Density-matrix bounds for sulfine (H₂CSO) as the orbital space grows

The model geometry is planar Cs, with these bond lengths in Å: C–S 1.62; S–O 1.49; C–H1 1.09; C–H2 1.09. Angles: O–S–C 115°, H1–C–S 117°, H2–C–S 123°. Dihedral: H1–C–S–O 180°. H(M) is the Coulomb Hamiltonian of 8 electrons in the 4 highest filled orbitals of restricted Hartree–Fock/cc-pVDZ and the first M − 4 of their MP2 natural virtual orbitals, with 12 inner orbitals (11 a′, 1 a″) kept full. This finite model is defined by its integrals in double precision, and its lower bounds say nothing about the continuum.

Orbitals (Cs labels; main atomic weights; outer means beyond the valence shells):
1 (a″): π(S–O); O 2p 46%, S 3p 45%
2 (a′): σ(S–O); O 2p 48%, S 3p 25%
3 (a′): in-plane π*(S–O); O 2p 60%, S 3p 17%
4 (a″): mixed π; C 2p 43%, O 2p 39%
5 (a″): π*(C–S, S–O); C 2p 42%, S 3p 40%
6 (a′): partly outer
7 (a′): σ*(S–O); S 3p 45%, O 2p 23%, non-valence 18%
8 (a″), 9 (a′): outer
10 (a″): outer S d
11 (a′), 12 (a″): outer

E(M) is its lowest singlet eigenvalue, in millihartree (mEh) from the Hartree–Fock determinant Φ, at −511.3333 hartree. How tight are the lower bounds at M = 5, 6, 7, 8, 9, 11 and 12, and does a bound for one space hold in the next?

Energy bounds are rounded outwards (lower ones down, upper ones up), and the tabulated MP2, CCSD and CCSD(T) energies towards E. The gaps and percentages that follow come from the printed numbers, and are rounded up where marked ≤.

⟨H⟩ is linear in the one- and two-electron density matrices (the moments), so its minimum under conditions that every state obeys is a lower bound, here certified in interval arithmetic. The minimizing moments are called the optimum. With annihilators a, occupations n = a†a and their total N, ⟨B†B⟩ ≥ 0 for any linear combination B of monomials aa (D), a†a† (Q) or a†a (G). For aaa (T1) or a†aa (T2), the three-electron terms cancel in ⟨B†B + BB†⟩ ≥ 0. The moments are spin-invariant, and obey the sum rules ⟨X(N − 8)⟩ = ⟨XS_z⟩ = 0 for X = 1 or a†a.

The MP2 occupations of orbitals 5 to 12 are 0.059, 0.023, 0.016, 0.0098, 0.0066, 0.0038, 0.0037, 0.0035. Full CI gives the trial states Ψ, which are numerically exact.
M | determinants | totally symmetric singlet functions | distinct moments | E ≤
5 | C(5,4)² = 25 | 9 | 106 | −27.7305
6 | C(6,4)² = 225 | 57 | 201 | −55.8435
7 | C(7,4)² = 1,225 | 254 | 353 | −79.087
8 | C(8,4)² = 4,900 | 900 | 580 | −101.790
9 | C(9,4)² = 15,876 | 2,676 | 906 | −110.103
11 | C(11,4)² = 108,900 | 16,410 | 1,957 | −119.96
12 | C(12,4)² = 245,025 | 35,505 | 2,742 | −124.34

Lower bounds, each with its gap over the correlation energy −E(M) and its seconds (– was not run):
M | DQ | DQG | DQG+T1 | DQG+T1+T2
5 | −27.7306 (≤ 0.00037%, 0.02) | −27.7306 (≤ 0.00037%, 0.03) | −27.7306 (≤ 0.00037%, 0.04) | −27.7306 (≤ 0.00037%, 0.1)
6 | −161.2 (189%, 0.02) | −57.338 (2.7%, 0.05) | −56.955 (2.0%, 0.09) | −55.9265 (0.15%, 0.4)
7 | −479 (506%, 0.04) | −83.68 (5.8%, 0.08) | −81.61 (3.2%, 0.2) | −79.308 (0.28%, 1.3)
8 | −680 (568%, 0.08) | −110.20 (8.3%, 0.2) | −105.53 (3.7%, 0.4) | −102.084 (0.29%, 4.1)
9 | −791 (618%, 0.4) | −122.71 (11%, 0.7) | −116.24 (5.6%, 1.7) | −110.512 (0.37%, 13)
11 | −893 (644%, 2.5) | −136.26 (14%, 2.6) | −131.02 (9.2%, 9.1) | –
12 | −936 (653%, 6.8) | −141.69 (14%, 9.2) | −137.03 (10%, 22) | –
At M = 5 there are only two holes, for which Q is exact.

At M = 6 (moments are uncertified), the DQG optimum violates T1, for example on orbitals 1 [π(S–O)], 2 [σ(S–O)], 3 [in-plane π*(S–O)] and 6 [partly outer]. Take B₁ = a₆↑a₁↓a₁↑, B₂ = a₆↑a₃↓a₂↑, B₃ = a₆↑a₃↓a₃↑ and B₄ = a₆↑a₃↑a₂↓ (braces are anticommutators).
rounded mean of | Ψ | DQG
{B₁†, B₁} = n₁↑n₁↓n₆↑ + (1−n₁↑)(1−n₁↓)(1−n₆↑) = 1 − n₁↑ − n₁↓ − n₆↑ + n₁↑n₁↓ + n₁↑n₆↑ + n₁↓n₆↑ | 0.012403 | 0.012841
{B₂†, B₂} = n₂↑n₃↓n₆↑ + (1−n₂↑)(1−n₃↓)(1−n₆↑) | 0.005109 | 0.005039
{B₃†, B₃} = n₃↑n₃↓n₆↑ + (1−n₃↑)(1−n₃↓)(1−n₆↑) | 0.004129 | 0.004337
{B₄†, B₄} = n₂↓n₃↑n₆↑ + (1−n₂↓)(1−n₃↑)(1−n₆↑) | 0.003620 | 0.003472
{B₁†, B₂} = [n₆↑ + (1−n₆↑)]a†₁↑a†₁↓a₃↓a₂↑ = a†₁↑a†₁↓a₃↓a₂↑ | 0.000008 | −0.000283
{B₁†, B₃} = [n₆↑ + (1−n₆↑)]a†₁↑a†₁↓a₃↓a₃↑ = a†₁↑a†₁↓a₃↓a₃↑ | 0.001393 | 0.002009
{B₁†, B₄} = [n₆↑ + (1−n₆↑)]a†₁↑a†₁↓a₃↑a₂↓ = a†₁↑a†₁↓a₃↑a₂↓ | −0.000008 | 0.000283
{B₂†, B₃} = [n₃↓n₆↑ − (1−n₃↓)(1−n₆↑)]a†₂↑a₃↑ = −(1 − n₃↓ − n₆↑)a†₂↑a₃↑ | 0.004199 | 0.004446
{B₂†, B₄} = [n₆↑ + (1−n₆↑)]a†₂↑a†₃↓a₃↑a₂↓ = a†₂↑a†₃↓a₃↑a₂↓ | −0.000869 | −0.000652
{B₃†, B₄} = −[n₃↑n₆↑ − (1−n₃↑)(1−n₆↑)]a†₃↓a₂↓ = (1 − n₃↑ − n₆↑)a†₃↓a₂↓ | −0.001080 | −0.001179
For B = B₁ + 4B₂ − 5B₃ − B₄, the last column gives ⟨B†B + BB†⟩ = 0.012841 + 16×0.005039 + 25×0.004337 + 0.003472 − 8×0.000283 − 10×0.002009 − 2×0.000283 − 40×0.004446 + 8×0.000652 − 10×0.001179 = −0.001972, against 0.015334 in Ψ. Alone, this 4×4 block gains next to nothing.

At M = 6, the DQG optimum violates T2, for example on orbitals 1 [π(S–O)], 4 [mixed π], 5 [π*(C–S, S–O)] and 6 [partly outer]. Take B₁ = a†₆↓a₆↑a₅↑, B₂ = a†₄↓a₅↑a₄↑ and B₃ = a†₁↓a₅↑a₁↑.
rounded mean of | Ψ | DQG
{B₁†, B₁} = n₅↑n₆↑(1−n₆↓) + (1−n₅↑)(1−n₆↑)n₆↓ = n₆↓ + n₅↑n₆↑ − n₅↑n₆↓ − n₆↑n₆↓ | 0.00565 | 0.00518
{B₂†, B₂} = n₄↑(1−n₄↓)n₅↑ + (1−n₄↑)n₄↓(1−n₅↑) | 0.00049 | 0.00041
{B₃†, B₃} = n₁↑(1−n₁↓)n₅↑ + (1−n₁↑)n₁↓(1−n₅↑) | 0.00045 | 0.00026
{B₁†, B₂} = −[n₅↑ + (1−n₅↑)]a†₄↓a†₆↑a₆↓a₄↑ = −a†₄↓a†₆↑a₆↓a₄↑ | −0.00059 | −0.00097
{B₁†, B₃} = −[n₅↑ + (1−n₅↑)]a†₁↓a†₆↑a₆↓a₁↑ = −a†₁↓a†₆↑a₆↓a₁↑ | −0.00035 | −0.00068
{B₂†, B₃} = [n₅↑ + (1−n₅↑)]a†₁↓a†₄↑a₄↓a₁↑ = a†₁↓a†₄↑a₄↓a₁↑ | −0.00037 | −0.00031
For B = B₁ + 3B₂ + 3B₃, the last column gives ⟨B†B + BB†⟩ = 0.00518 + 9×0.00041 + 9×0.00026 − 6×0.00097 − 6×0.00068 − 18×0.00031 = −0.00427, against 0.00181 in Ψ. Alone, this 3×3 block gives E ≥ −57.305, closing 2.2% of the gap.

At M = 7, the DQG optimum violates T1, for example on orbitals 2 [σ(S–O)], 3 [in-plane π*(S–O)] and 6 [partly outer]. For B = a₆↑a₃↑a₂↑, {B†, B} = n₂↑n₃↑n₆↑ + (1−n₂↑)(1−n₃↑)(1−n₆↑) = 1 − n₂↑ − n₃↑ − n₆↑ + n₂↑n₃↑ + n₂↑n₆↑ + n₃↑n₆↑ has the mean 0.0002 in Ψ, but −0.0011 in that optimum. Alone, this inequality gives E ≥ −83.60, closing 1.7% of the gap.

At M = 7, the DQG optimum violates T2, for example on orbitals 2 [σ(S–O)], 3 [in-plane π*(S–O)], 6 [partly outer] and 7 [σ*(S–O)]. Take B₁ = a†₇↑a₆↑a₂↑ and B₂ = a†₇↑a₆↑a₃↑.
rounded mean of | Ψ | DQG
{B₁†, B₁} = n₂↑n₆↑(1−n₇↑) + (1−n₂↑)(1−n₆↑)n₇↑ = n₇↑ + n₂↑n₆↑ − n₂↑n₇↑ − n₆↑n₇↑ | 0.0108 | 0.0099
{B₂†, B₂} = n₃↑n₆↑(1−n₇↑) + (1−n₃↑)(1−n₆↑)n₇↑ | 0.0086 | 0.0073
{B₁†, B₂} = [n₆↑(1−n₇↑) − (1−n₆↑)n₇↑]a†₂↑a₃↑ = (n₆↑ − n₇↑)a†₂↑a₃↑ | 0.0090 | 0.0096
In the last column the cross term's size exceeds the Cauchy–Schwarz limit √(0.0099×0.0073) = 0.0085. For B = B₁ − B₂, ⟨B†B + BB†⟩ = 0.0099 + 0.0073 − 2×0.0096 = −0.0020, against 0.0014 in Ψ. Alone, this 2×2 block gives E ≥ −83.59, closing 2.0% of the gap.

The best bounds enclose the fall in E at each step. The last two columns name the first trial state that lies below the smaller space's lower bound.
step | at least | at most | undercuts DQG | undercuts DQ
5 → 6 | −27.7306 − (−55.8435) = 28.1129 | −27.7305 − (−55.9265) = 28.196 | M = 6 | M = 6
6 → 7 | −55.9265 − (−79.087) = 23.1605 | −55.8435 − (−79.308) = 23.4645 | M = 7 | none here
7 → 8 | −79.308 − (−101.790) = 22.482 | −79.087 − (−102.084) = 22.997 | M = 8 | none here
8 → 9 | −102.084 − (−110.103) = 8.019 | −101.790 − (−110.512) = 8.722 | M = 11 | none here
9 → 11 | −110.512 − (−119.96) = 9.448 | −110.103 − (−131.02) = 20.917 | M = 12 | none here
11 → 12 | −131.02 − (−124.34) = −6.68, but 0 since the spaces are nested | −119.96 − (−137.03) = 17.07 | none here | none here
So a bound does not carry over: the best one for M = 5, 6, 7, 8 or 9 is provably false in the next space.

Floating-point approximations, and the side of E(M) on which the bounds put them:
M | MP2 | CCSD | CCSD(T)
5 | −17.9 above | −27.7306 undecided | −27.7306 undecided
6 | −44.2 above | −53.7 above | −55.51 above
7 | −68.2 above | −76.4 above | −78.70 above
8 | −84.5 above | −99.0 above | −101.19 above
9 | −93.0 above | −107.1 above | −109.42 above
11 | −101.7 above | −116.4 above | −119.20 above
12 | −106.0 above | −120.6 above | −123.58 above
With all 40 virtual orbitals, MP2 gives −162.1.